Particular solutions in a convex heptagon

The vertices are A(4, 0), B(6, 1), C(8, 3), D(8, 4), E(7, 6), F(1, 6) and G(0, 1), anticlockwise. Enclose the lowest eigenvalues of the continuum −∇² with hard walls.

Bounds are rounded outwards (lower ones down, upper ones up), and the relative error ε is rounded up.

In polar coordinates about a corner, with θ = 0 on the next side and continuous across the polygon, write [ν] = J_ν(0.724r) sin νθ. If ν is a multiple of 180°/angle, this vanishes on both adjacent sides. The sum u of the terms below solves −∇²u = 0.724²u exactly, and is fitted to be small on the walls. Every fit starts from an accurate finite-element estimate of the level.

corner | angle | terms | r, θ at (4, 3) | value there
A | 139.40° | 1.65[1.291] − 0.39[2.583] | 3.000, 63.4° | 0.8655
B | 161.57° | 0.79[1.114] − 1.32[2.228] + 0.24[3.342] | 2.828, 90.0° | 0.5609
C | 135° | −0.4[4/3] + 2.39[8/3] | 4.000, 90.0° | −0.9136
D | 153.43° | −0.79[1.173] − 0.43[2.346] + 2.35[3.519] | 4.123, 77.5° | −0.7959
E | 116.57° | 0.93[1.544] − 0.01[3.088] | 4.243, 45.0° | 0.4085
F | 101.31° | 3.33[1.777] | 4.243, 56.3° | 1.6083
G | 92.73° | −1.56[1.941] | 4.472, 40.6° | −0.7367

side | u at its midpoint, corner by corner | proved bound on its size along the side
AB | −0.2241 + 0.4042 + 0.1058 − 0.0841 − 0.1867 = 0.0151 | 0.016
BC | 0.0958 − 0.0659 + 0.3065 − 0.3535 + 0.0212 = 0.0041 | 0.016
CD | −0.030 − 0.052 + 0.056 − 0.323 + 0.368 = 0.019 | 0.021
DE | −0.221 − 0.312 + 0.085 + 0.028 + 0.436 = 0.016 | 0.021
EF | −0.1202 − 0.3287 + 0.5634 + 0.0729 − 0.1850 = 0.0024 | 0.015
FG | 0.435 + 0.321 − 0.189 − 0.477 − 0.085 = 0.005 | 0.023
GA | 0.5780 − 0.7089 − 0.2197 − 0.2250 + 0.5823 = 0.0067 | 0.014

On the disc of radius 2.65 about (4, 3), the angular mean of u is 0.997 J₀(0.724r), whose square integrates to 0.997²π×2.65²(J₀² + J₁²), with J₀ = 0.271 and J₁ = 0.581 at the rim. So ‖u‖ ≥ 3.00. Then ε = (wall maximum)√area/‖u‖ ≤ 0.023√37.5/3.00 ≤ 0.047, and Moler–Payne puts a level between 0.724²/(1 ± ε), in [0.500, 0.551]. It is λ₁, since finite elements prove λ₂ ≥ 1.12. Longer sums, with the wavenumber refitted, give:

terms | relative error ε | lower | upper | time
16 | 0.062 | 0.493 | 0.560 | 0.3 s
24 | 0.0072 | 0.5220 | 0.5297 | 0.4 s
32 | 0.00090 | 0.52533 | 0.52629 | 0.4 s
40 | 0.00012 | 0.52574 | 0.52588 | 0.5 s
48 | 4.9×10⁻⁶ | 0.5258049 | 0.5258101 | 0.4 s

With one corner left out and all 32 terms placed at the others, ε is 0.025 without A (ν = 1.291), 0.023 without B (ν = 1.114), 0.0098 without E (ν = 1.544), 0.0086 without D (ν = 1.173), 0.0082 without C (ν = 4/3), 0.0049 without F (ν = 1.777) and 0.0011 without G (ν = 1.941).

Higher levels are enclosed in the same way, and numbered by finite-element bounds on their neighbours.

level | the one before ≤ | the next ≥ | ε, 48 terms | enclosure
2 | 0.526 | 1.48 | 2.5×10⁻⁵ | 1.133513 to 1.133571
3 | 1.14 | 1.96 | 6.9×10⁻⁶ | 1.501411 to 1.501432
4 | 1.51 | 2.33 | 6.5×10⁻⁵ | 1.99541 to 1.99568